Choosing moments to bound the energy of a 13-site piece of the square lattice in the Hubbard model

The sites, with one orbital each, lie on a square grid:

 1   2   3   4
 5   6   7   8
 9  10  11
12  13

The 18 nearest-neighbour bonds are 1–2–3–4, 5–6–7–8, 9–10–11, 12–13, 1–5, 2–6, 3–7, 4–8, 5–9, 6–10, 7–11, 9–12 and 10–13. The Hamiltonian is H = −t Σ hᵢⱼ + U Σ nᵢ↑nᵢ↓, where hᵢⱼ = Σσ (c†ᵢσ cⱼσ + h.c.) hops along a bond. Here t = 1 and U = 6, so energies are in units of t.

E₀ is the lowest energy of this finite lattice model with 12 electrons. Which of eight families of constraints raise a lower bound on it most cheaply?

Bounds are rounded outwards (lower ones down, upper ones up), and in the table of candidates, shares between 1.5% and 2% are rounded down. Unless stated otherwise, gaps and percentages come from the printed numbers.

The one-electron levels are ±3.033, ±2.136, ±1.628, ±1.071, ±0.662 and 0 (three times), so 12 free electrons leave an open shell, with two in the three orbitals at 0, at a total of −17.06. With the interaction, the best determinant found, which breaks spin symmetry with |n↑ − n↓| up to 0.90, gives E₀ ≤ −6.388, and a matrix-product state of bond dimension 200 gives E₀ ≤ −7.900. Their difference, 1.512, serves as the correlation energy.

A ground state makes the matrix ⟨A†B⟩ positive semidefinite for A, B in any list of operators, and has ⟨A†(Σnᵢ − 12)⟩ = 0, so the least ⟨H⟩ under these conditions is a lower bound. The first list has 1, cᵢσ, nᵢ, nᵢ↑nᵢ↓, cᵢ↑cᵢ↓, the spins Sᵢ and their adjoints. Averaging over spin rotations and the symmetry (2↔5, 3↔9, 4↔12, 7↔10, 8↔13) leaves 312 unknown moments, and the bound is −17.062, which up to rounding is no better than dropping the interaction. No state has the optimal moments found. They make site 2 empty, single and double with probabilities p₀ = 0.0003, p₁ = 0.9997 and p₂ = 0.0000, for which Cauchy–Schwarz limits √(⟨h₁₂⟩² + ⟨h₂₃⟩² + ⟨h₂₆⟩²) to √(8p₁)(√p₀ + √p₂) = 0.05, yet they have √(1.030² + 1.216² + 0.746²) = 1.76.

At site 2 the equations of motion are
  [c₂↑, H] = −c₁↑ − c₃↑ − c₆↑ + 6n₂↓c₂↑,
  [n₂↓c₂↑, H] = 6n₂↓c₂↑ − (n₂↓c₁↑ − S⁻₂c₁↓ + c†₁↓c₂↑c₂↓) − (n₂↓c₃↑ − S⁻₂c₃↓ + c†₃↓c₂↑c₂↓) − (n₂↓c₆↑ − S⁻₂c₆↓ + c†₆↓c₂↑c₂↓).
They suggest some of these eight candidates, each taken together with adjoints, spin-rotated images and i ↔ j:
- Hubbard operators: nᵢ↓cᵢ↑ on the 13 sites
- bond hops: c†ᵢσ cⱼσ′ on the 18 bonds
- bond pairs: cᵢσ cⱼσ′ on the 18 bonds
- spin-dressed electrons: Sᶻᵢcⱼ↑ + S⁻ᵢcⱼ↓ on the 18 bonds
- pair-dressed holes: c†ⱼ↓cᵢ↑cᵢ↓ on the 18 bonds
- electron triples: cᵢ↑cᵢ↓cⱼ↑ on the 18 bonds
- exchange operators: Sᵢ·Sⱼ on the 18 bonds
- two-site density matrices: ρ ⪰ 0 on the 18 bonds

Each round tries every candidate left. The table gives the share of the remaining gap that it closes, and in brackets the moments that it adds. Of those that close at least 2% and a third of the round's largest share, the best per added moment is kept. A row ends when its family is kept. We stop after six rounds. Figures for sets whose bounds aren't printed use unrounded values.

candidate | round 1 | round 2 | round 3 | round 4 | round 5 | round 6
Hubbard operators | 72% (124) | 63% (97)
bond hops | 43% (613) | 31% (595) | 0.4% (595) | 4% (539)
bond pairs | 23% (279) | 14% (261) | 0% (261) | 0% (241) | 1.6% (209) | 0.1% (173)
spin-dressed electrons | 0% (524) | 24% (497) | 41% (695)
pair-dressed holes | 27% (499) | 13% (481) | 2% (679) | 3% (1149) | 3% (1109) | 6% (1005)
electron triples | 0% (389) | 0.3% (371) | 0% (371) | <0.1% (351) | 2% (331)
exchange operators | 0% (279) | 0% (279) | 0% (279) | 0% (279) | <0.1% (396) | 0.1% (396)
two-site density matrices | 25% (27)

round | added | moments | largest block | seconds for the kept set | E₀ ≥ | gap/correlation energy
1 | two-site density matrices | 339 | 16 | 0.2 | −14.753 | 453%
2 | Hubbard operators | 436 | 16 | 0.2 | −10.433 | 168%
3 | spin-dressed electrons | 1131 | 34 | 1.1 | −9.399 | 99%
4 | bond hops | 1670 | 34 | 2.9 | −9.343 | 95%
5 | electron triples | 2001 | 34 | 3.7 | −9.312 | 93%
6 | pair-dressed holes | 3006 | 52 | 12 | −9.232 | 88%

The spin-dressed electrons work together with the two-site density matrices: they raise the bound by under 0.001 in round 1, but by 1.673 in round 2. Once the Hubbard operators are in, the gain from bond hops falls from 2.129 to 0.010. Leaving one family out of the final set multiplies its gap by 1.00 (two-site density matrices), 1.55 (Hubbard operators), 1.71 (spin-dressed electrons), 1.03 (bond hops), 1.05 (electron triples) and 1.06 (pair-dressed holes).

Here are some uncertified moments of the optima found, beside the symmetry-averaged trial state's. Some spin correlations are left out.

moment | round 1 | round 2 | round 6 | trial state
⟨n₁⟩ | 0.934 | 0.949 | 0.931 | 0.843
⟨n₂⟩ | 0.950 | 0.919 | 0.913 | 0.888
⟨n₃⟩ | 0.923 | 0.909 | 0.920 | 0.878
⟨n₄⟩ | 0.909 | 0.946 | 0.945 | 0.958
⟨n₆⟩ | 0.933 | 0.884 | 0.894 | 0.945
⟨n₇⟩ | 0.923 | 0.889 | 0.901 | 0.952
⟨n₈⟩ | 0.904 | 0.947 | 0.943 | 0.949
⟨n₁↑n₁↓⟩ | 0.024 | 0.039 | 0.039 | 0.037
⟨n₂↑n₂↓⟩ | 0.034 | 0.049 | 0.052 | 0.059
⟨n₃↑n₃↓⟩ | 0.025 | 0.044 | 0.050 | 0.052
⟨n₄↑n₄↓⟩ | 0.030 | 0.043 | 0.042 | 0.051
⟨n₆↑n₆↓⟩ | 0.010 | 0.037 | 0.052 | 0.064
⟨n₇↑n₇↓⟩ | 0.023 | 0.051 | 0.057 | 0.070
⟨n₈↑n₈↓⟩ | 0.026 | 0.040 | 0.041 | 0.045
⟨h₁₂⟩ | 0.988 | 0.834 | 0.779 | 0.796
⟨h₂₃⟩ | 1.001 | 0.814 | 0.801 | 0.838
⟨h₂₆⟩ | 0.847 | 0.674 | 0.634 | 0.523
⟨h₃₄⟩ | 0.998 | 0.828 | 0.754 | 0.651
⟨h₃₇⟩ | 0.890 | 0.639 | 0.574 | 0.522
⟨h₄₈⟩ | 1.011 | 0.907 | 0.829 | 0.884
⟨h₆₇⟩ | 0.781 | 0.643 | 0.626 | 0.588
⟨S₁·S₂⟩ | – | – | −0.319 | −0.217
⟨S₂·S₃⟩ | – | – | −0.291 | −0.267
⟨S₂·S₆⟩ | – | – | −0.215 | −0.157
⟨S₃·S₄⟩ | – | – | −0.338 | −0.212
⟨S₃·S₇⟩ | – | – | −0.211 | −0.138
⟨S₄·S₈⟩ | – | – | −0.413 | −0.441

With the multipliers checked in interval arithmetic, the families kept give −9.232 ≤ E₀ ≤ −7.900. For other values of U, here is the bracket with the first list and Hubbard operators, and the share of it that one more family closes.

U | −8 | −2 | 1 | 2 | 4 | 8 | 16
E₀ ≤ | −53.176 | −23.893 | −14.572 | −12.515 | −9.639 | −6.754 | −4.802
E₀ ≥ | −54.897 | −24.910 | −15.213 | −13.775 | −11.763 | −9.549 | −7.730
bond hops | 0% | 0% | 0% | 0% | 0% | 0% | 0%
bond pairs | 0% | 0% | 0% | 0% | 0% | 0% | 0%
spin-dressed electrons | 8% | 8% | 41% | 41% | 41% | 42% | 46%
pair-dressed holes | 11% | 5% | 2% | 1% | 1% | 1% | 1%
electron triples | 0% | 0% | 0% | 0% | 0% | 0% | 0%
exchange operators | 0% | 0% | 0% | 0% | 0% | 0% | 0%
two-site density matrices | 0% | 0% | 0% | 0% | 0% | 5% | 29%